Ground-state energy in 10 dimensions of matter with the Gaussian core exp(−5r²)

Identical classical particles lie in 10 dimensions at mean density 1, with the pair energy v(r) = exp(−5r²). Bound e₀, the infimum of the energy per particle e over all periodic configurations, with any cell and any number of particles in it.

Bounds are rounded outwards (lower ones down, upper ones up). Gaps come from the printed bounds, and shares of the slack are rounded so that they add up.

Write v = s + w with s ≥ 0 and ŵ ≥ 0. This Gaussian has v̂(0) = (π/5)⁵ = 0.09793, less than v(0) = 1, so take s = v and w = 0. Poisson summation gives
e = b + ½ Σ n s(r) + ½ Σ m ŵ(k),
where n is the mean number of partners at distance r, m ≥ 0 is the Bragg intensity at |k| > 0 (1 for each reciprocal vector of a lattice), and transforms use exp(−2πik·x). Both sums are nonnegative, as in Onsager's argument, so e₀ ≥ b = [ŵ(0) − w(0)]/2 = 0.

Crystals, with the nonzero sum taken over all shells and its tail bounded:
crystal | first two r (n) | ½ Σ n s | first two k (m) | e, at most
D₁₀⁺ | 1.414 (180), 1.581 (512) | 0.005044 | 1.414 (180), 1.581 (512) | 0.00505
D₁₀ | 1.32 (180), 1.866 (3380) | 0.01496 | 1.072 (20), 1.516 (180) | 0.01496
A₁₀ | 1.254 (110), 1.774 (1980) | 0.021201 | 1.075 (22), 1.442 (110) | 0.02121
D₁₀* | 1.072 (20), 1.516 (180) | 0.033273 | 1.32 (180), 1.866 (3380) | 0.03328
A₁₀* | 1.075 (22), 1.442 (110) | 0.03612 | 1.254 (110), 1.774 (1980) | 0.03612
ℤ¹⁰ | 1 (20), 1.414 (180) | 0.07162 | 1 (20), 1.414 (180) | 0.07162

The sums can't both be small. For any radial Schwartz function g, Σ n g(r) − Σ m ĝ(k) = ĝ(0) − g(0), so g ≤ s and ĝ ≥ −ŵ give Cohn and Kumar's bound e₀ ≥ b + [ĝ(0) − g(0)]/2. One shell, the same in r and k, satisfies this identity for every cubic in x = πr² times e⁻ˣ if 2x² − 21x + 42 = 0 and n = m = eˣ/((2/5)x − 1). The larger root is x = 7.812, so r = 1.5769 and n = 1162. A cubic can thus gain at most (1162/2)(3.986×10⁻⁶ + 0), which rounds up to 0.00232. With x = πr² and y = πk², the transform takes x, x², x³ times e⁻ˣ to 5 − y, 30 − 12y + y², 210 − 126y + 21y² − y³ times e⁻ʸ. So
g = (0.00657 + 0.00071x + 0.000629x² − (8.56×10⁻⁵)x³) e⁻ˣ has
ĝ = (0.011014 + 0.0025276y − 0.0011686y² + (8.56×10⁻⁵)y³) e⁻ʸ.
Interval arithmetic proves both inequalities for this pair, which gains 0.002222: e₀ ≥ 0.0022.

Optimized polynomials, verified in the same way. Gaps are relative to the upper bound. The shells (uncertified) are the first with a weight over 0.001 in the relaxed optimum, the cheapest n, m ≥ 0 that obey Poisson's formula to that degree. No configuration need have them.
degree | r (n) | k (m) | lower bound | gap | seconds
3 | 1.577 (1162) | 1.577 (1162) | 0.00231 | 54% | 0.05
7 | 1.521 (723), 2.152 (1.64×10⁴) | 1.521 (723), 2.153 (1.64×10⁴) | 0.00342 | 32% | 0.06
11 | 1.509 (649), 2.086 (10338) | 1.509 (649), 2.086 (1.03×10⁴) | 0.00369 | 27% | 0.07
19 | 1.505 (626), 2.062 (8640) | 1.505 (626), 2.062 (8640) | 0.00378 | 25% | 0.1
31 | 1.504 (624), 2.06 (8464) | 1.504 (624), 2.06 (8464) | 0.00379 | 25% | 0.2
So 0.00379 ≤ e₀ ≤ 0.00505.

On the D₁₀⁺ crystal, the slack n (s − g)/2 or m (ŵ + ĝ)/2 of the last g is shared as 48.7% at r = 1.414, 18.0% at r = 1.581, 2.0% at r = 2, 17.7% at k = 1.414, 8.9% at k = 1.581, 1.6% at k = 2 and 3.1% farther out.

With the g of degree 31, Σ n (s − g) is at most twice the gap of 0.00126 in any configuration at least as good as the best crystal here. For r ≤ 1.2, s − g ≥ 0.00046, so a particle averages at most 5.5 partners there, where an ideal gas has 16.